Six-state clock model on the pyrochlore lattice, with J₁, J₂, J₃ and J₃′

The infinite pyrochlore lattice has sites (0,0,0), (1,1,0), (1,0,1), (0,1,1), repeated with periods (2,2,0), (2,0,2) and (0,2,2), with metric R² = x² + y² + z². Each site has an angle φ that is a multiple of 60°, and H = Σ 2J cos(φᵢ − φⱼ), counting each pair once, with couplings labelled by symmetry class.

class | R² | example | pairs per site
1 | 2 | (0,0,0) to (1,1,0) | 3
2 | 6 | (0,0,0) to (2,−1,1) | 6
3 | 8 | (0,0,0) to (−2,2,0), no site at its midpoint | 3
3′ | 8 | (0,0,0) to (2,2,0), a site at its midpoint | 3

Bound the ground-state energy per site, E₀, for (J₁, J₂, J₃, J₃′) = (6, −2, 1, −1), (4, 1, 1, −1) and (−5, −1, 1, 1).

With spatial averages C = ⟨2cos(φᵢ − φⱼ)⟩, the energy per site is E = 3J₁C₁ + 6J₂C₂ + 3J₃C₃ + 3J₃′C₃′. An inequality that holds in every state of a small cluster can be averaged over all the cluster's symmetry images. That makes it a linear constraint on these moments in any configuration, periodic or not. Below, a, b, c, … are the values on a cluster's sites, in order, and brackets give the classes of their pairs. Each step adds a constraint that the last optimum violates, and minimizes E again. The steps were picked from a wider search, with the final certificate known.

For (6, −2, 1, −1), E = 18C₁ − 12C₂ + 3C₃ − 3C₃′. Term by term, E ≥ −72 at the moments (C₁, C₂, C₃, C₃′) = (−2, 2, −2, 2).
On the regular tetrahedron a (0,0,0), b (1,1,0), c (1,0,1), d (0,1,1) [all pairs in class 1], with [ab] for 2cos(a − b), [ab] + [ac] + [ad] + [bc] + [bd] + [cd] ≥ −4 in all 6⁴ states, so L₁ = 2 + 3C₁ ≥ 0. It was −4 at the last optimum; now linear programming gives E ≥ −48 at (−2/3, 2, −2, 2).
On the octahedron a (2,1,−1), b (1,2,−1), c (0,0,0), d (2,2,0), e (1,0,1), f (0,1,1), add these lines, whose means follow the arrows:
  [ab] + [ad] + [bd] + [ce] + [cf] + [ef] → 6C₁
  −([ac] + [ae] + [bc] + [bf] + [de] + [df]) → −6C₂
  −([af] + [be] + [cd]) → −3C₃′
Over 6⁶ states the least sum is −6, so L₂ = 2 + 2C₁ − 2C₂ − C₃′ ≥ 0. It was −16/3; now E ≥ −28 at (−2/3, 4/3, −2, −2).
On the regular tetrahedron a (0,0,0), b (2,2,0), c (2,0,2), d (0,2,2) [bc, bd, cd in class 3; ab, ac, ad in 3′], 3[ab] + 3[ac] + 3[ad] + 2[bc] + 2[bd] + 2[cd] ≥ −10 in all 6⁴ states, so L₃ = 10 + 6C₃ + 9C₃′ ≥ 0. It was −20; now E ≥ −64/3 at (−2/3, 2/9, −2, 2/9).
On the sites of L₃, [ab] + [ac] + [ad] + 2[bc] + 2[bd] + 2[cd] ≥ −6 in all 6⁴ states, so L₄ = 2 + 2C₃ + C₃′ ≥ 0. It was −16/9; now E ≥ −20 at (−2/3, 2/3, −2/3, −2/3).
The certificate is E + 20 = 2L₁ + 6L₂ + (1/4)L₃ + (3/4)L₄, in which no term is negative. From above, a search of periodic cells suggests φ = 300° where 2x + y ≡ 1 mod 4; φ = 240° for 0; φ = 120° for 3; otherwise φ = 60° (8-site cell). Per cell 2cos(φᵢ − φⱼ) sums to −16 over 24, 32 over 48, −16 over 24 and −16 over 24 pairs, which matches the optimum, so E₀ = −20.
Relative to the ordering energy (a uniformly random configuration’s energy minus this one’s), 20, the gap went 260%, 140%, 40%, 6.7%, 0, and dropping one constraint reopens it to 40% (L₁), 140% (L₂), 10% (L₃) or 6.7% (L₄). For general couplings the multipliers are J₁ + 2J₂ on L₁, −3J₂ on L₂, (2J₃′ − 2J₂ − J₃)/4 on L₃ and (6J₂ + 9J₃ − 6J₃′)/4 on L₄. Varying J₃ alone, the proof holds for 2/3 ≤ J₃ ≤ 2. Above 2 the structure is beaten by φ = 300° at (0,0,0), (0,2,6); φ = 240° at (5,0,1), (1,2,3); φ = 120° at (1,0,1), (1,2,7); φ = 60° at (4,0,0), (0,2,2); φ = 180° at (2,2,0), (3,3,0), (0,1,1), (4,1,1), (1,3,2), (0,0,4), (0,1,5), (1,3,6); otherwise φ = 0°, with periods (2,0,2), (0,4,0), (6,0,−6) (24-site cell), with moments (−2/3, 1/2, −5/6, −1/3).

For (4, 1, 1, −1), E = 12C₁ + 6C₂ + 3C₃ − 3C₃′. With L₁ to L₄, E ≥ −32 at (−2/3, −2, −2, 2).
On the sites of L₃, −3[ab] − 3[ac] − 3[ad] + 2[bc] + 2[bd] + 2[cd] ≥ −10 in all 6⁴ states, so L₅ = 10 + 6C₃ − 9C₃′ ≥ 0. It was −20; now E ≥ −49/2 at (−2/3, −2, −7/6, 1/3).
On a (1,1,0), b (2,2,0), c (1,0,1), d (0,1,1), e (2,0,2), f (0,2,2), add:
  12([ac] + [ad] + [cd]) + 7([ab] + [ce] + [df]) → 57C₁
  7([ae] + [af] + [bc] + [bd] + [cf] + [de]) → 42C₂
  4([be] + [bf] + [ef]) → 12C₃
Over 6⁶ states the least sum is −48, so L₆ = 16 + 19C₁ + 14C₂ + 4C₃ ≥ 0. It was −88/3; now E ≥ −150/11 at (−64/99, −64/99, 4/3, 2).
On the sites of L₃, −5[ab] − 5[ac] − 5[ad] + 2[bc] + 2[bd] + 2[cd] ≥ −18 in all 6⁴ states, so L₇ = 6 + 2C₃ − 5C₃′ ≥ 0. It was −4/3; now E ≥ −13 at (−2/3, −1/3, 1/3, 4/3).
The certificate is E + 13 = (1/2)L₁ + (1/2)L₂ + (1/2)L₆ + (1/2)L₇. Take φ = 300° at (3,2,−3), (3,0,−1), (0,0,0), (1,5,0), (3,−2,1), (0,2,2), (1,3,2), (2,−3,3), (1,1,4), (0,4,4), (2,−1,5), (2,1,7); φ = 240° at (2,0,−2), (1,2,−1), (2,2,0), (0,−3,1), (1,0,1), (2,4,2), (3,5,2), (1,−2,3), (0,−1,3), (3,3,4), (0,1,5), (3,1,6); φ = 180° at (0,0,−4), (1,1,−4), (1,−1,−2), (0,2,−2), (3,4,−1), (1,−3,0), (0,4,0), (2,−1,1), (3,2,1), (3,0,3), (2,1,3), (2,3,5); φ = 120° at (3,1,−2), (0,−1,−1), (3,−1,0), (0,1,1), (1,4,1), (2,−4,2), (3,−3,2), (1,2,3), (0,3,3), (2,−2,4), (1,0,5), (2,0,6); φ = 60° at (1,3,−2), (2,1,−1), (0,−4,0), (1,1,0), (2,3,1), (0,−2,2), (1,−1,2), (3,4,3), (2,5,3), (0,0,4), (3,2,5), (3,0,7); otherwise φ = 0°, with periods (4,0,0), (0,6,6), (0,6,−6) (72-site cell). Per cell 2cos(φᵢ − φⱼ) sums to −144 over 216, −144 over 432, 72 over 216 and 288 over 216 pairs, which matches the optimum, so E₀ = −13.
Relative to the ordering energy, 13, the gap went 146%, 88%, 4.9%, 0, and dropping one constraint reopens it to 0.70% (L₁), 88% (L₆) or 4.9% (L₇). Dropping just L₂ costs nothing. As C₃ = 1/3 − (55/6)L₁ + (35/6)L₂ + (5/6)L₆ − (7/6)L₇, any configuration within ε of E₀ has 1/3 − (55/3)ε ≤ C₃ ≤ 1/3 + (35/3)ε.

For (−5, −1, 1, 1), E = −15C₁ − 6C₂ + 3C₃ + 3C₃′. With L₁ to L₇, E ≥ −46 at (2, 2, −2/3, −2/3).
On (0,0,0), (1,1,0), (2,2,0) [ab, bc in 1; ac in 3′], −3[ab] + 2[ac] − 3[bc] ≥ −8 in all 6³ states, so L₈ = 4 − 3C₁ + C₃′ ≥ 0. It was −8/3; now E ≥ −217/6 at (13/9, 2, −7/6, 1/3).
On (2,−2,0), (0,0,0), (1,0,1) [bc in 1; ac in 2; ab in 3], [ab] − [ac] − 2[bc] ≥ −4 in all 6³ states, so L₉ = 4 − 2C₁ − C₂ + C₃ ≥ 0. It was −37/18; now E ≥ −30 at (2, 2, 2, 2).
The certificate is E + 30 = 3L₈ + 3L₉ + 3(2 − C₂). Take φ = 0° everywhere. Per cell 2cos(φᵢ − φⱼ) sums to 24 over 12, 48 over 24, 24 over 12 and 24 over 12 pairs, which matches the optimum, so E₀ = −30.
Relative to the ordering energy, 30, the gap went 53%, 21%, 0, and dropping one constraint reopens it to 40% (L₈) or 21% (L₉). For general couplings the multipliers are 3J₃′ on L₈, 3J₃ on L₉, −3J₁ − 6J₃ − 9J₃′ on (2 − C₁) and −6J₂ − 3J₃ on (2 − C₂). Varying J₃ alone, the proof holds for 0 ≤ J₃ ≤ 1.

The searches whose results were kept took 3 s.